The spin of five strongly repelling electrons on a seven-site cluster with nine bonds

The seven sites have one orbital each, and the nine bonds are 1–2–3–4–5, 1–6, 2–4, 2–5, 2–6 and 2–7. The Hamiltonian is H = −t Σ hᵢⱼ + U Σ nᵢ↑nᵢ↓, where hᵢⱼ = Σσ (c†ᵢσ cⱼσ + h.c.) hops along a bond. Here t = 1, so energies are in units of t.

This finite Hubbard model holds five electrons, and E(S) is its lowest energy with total spin S. Which spin does the ground state have at large U, and from which U on can that be proved?

Each U that suffices for the proof is rounded up, as are bounds marked ≤. Ratios come from the printed numbers.

The one-electron levels are −3.07040, −1.16627, −0.19850, 0, 1, 1.34823 and 2.08694. The fully polarized state fills the lowest five, for an energy of −3.4352 at any U. Let T be the hopping, P project on states with no doubly occupied site, and Q = 1 − P. At U = ∞ only PTP is left.

S | multiplets in P | in Q | lowest of T | lowest of PTP
1/2 | 105 | 385 | −8.6718 | −4.2360
3/2 | 84 | 140 | −7.5056 | −4.0937
5/2 | 21 | 0 | −3.4352 | −3.4352

The doublet wins at U = ∞, and since that state feels no repulsion, its energy E* ≈ −4.2360 is an upper bound at every U. For another spin, let γ be the height of PTP above E*, and κ the depth of T below E*, so that Q(H − E*)Q ≥ U − κ. With B = QTP, the Schur complement shows that this spin lies above E* once U > κ + ‖B(PTP − E*)⁻¹B†‖, and more crudely once U > κ + ‖B‖²/γ. For S = 3/2 the crude value is about 3.2696 + 15.58/0.1423. Keeping all of QHQ gives the exact U at which the spin passes E*. Each value is rounded up and verified (0.06 s in all), and covers every larger U. S = 5/2 has no states in Q, and stays above E*.

S | κ | γ | ‖B‖² | U that suffices: crude | with the resolvent | with all of QHQ
3/2 | 3.2696 | 0.1423 | 15.58 | 113 | 93.1 | 87.9

So the ground state is a doublet for every U ≥ 87.9. The crude test asks for 1.29 times that, and the resolvent for 1.06 times. The doublet's own energy is lower at finite U, and an upper bound found at one U holds for all smaller U. Using it in place of E* extends the proof a step at a time.

from U | E(1/2) ≤ | first other spin to reach it | proved down to U
87.9 | −4.4083 | 3/2 | 39.3
39.3 | −4.6128 | 3/2 | 23.3
23.3 | −4.8525 | 3/2 | 15.4
15.4 | −5.1312 | 3/2 | 10.6
10.6 | −5.4632 | 3/2 | 7.32
7.32 | −5.8657 | 3/2 | 4.87
4.87 | −6.3662 | 3/2 | 2.86
2.86 | −7.0212 | 3/2 | 1.04

Together these prove S = 1/2 for all U ≥ 1.04, where we stop. Uncertified values of E(S) − E*, for the spins that depend on U, are:

U | S = 1/2 | S = 3/2
2 | −3.172 | −2.411
5 | −2.097 | −1.603
10 | −1.286 | −0.942
20 | −0.709 | −0.454
50 | −0.299 | −0.106
100 | −0.152 | 0.017
200 | −0.076 | 0.080

Other electron numbers N < 7 go the same way. Near ties at U = ∞ are left undecided.

N | E* | other S | κ | γ | ‖B‖² | U with the resolvent | with all of QHQ
2 | −4.6702 (S = 0) | 1 | −0.4335 | 0.4335 | 0.00 | 0 | 0
3 | −5.1150 (S = 1/2) | 3/2 | −0.6798 | 0.6798 | 0.00 | 0 | 0
4 | −5.0410 (S = 0) | 1 | 2.4646 | 0.0465 | 15.44 | 221 | 215
4 | the same | 2 | −0.6058 | 0.6058 | 0.00 | 0 | 0
6 | −2.902 (S = 0 or 1, within 0.01) | – | – | – | – | – | –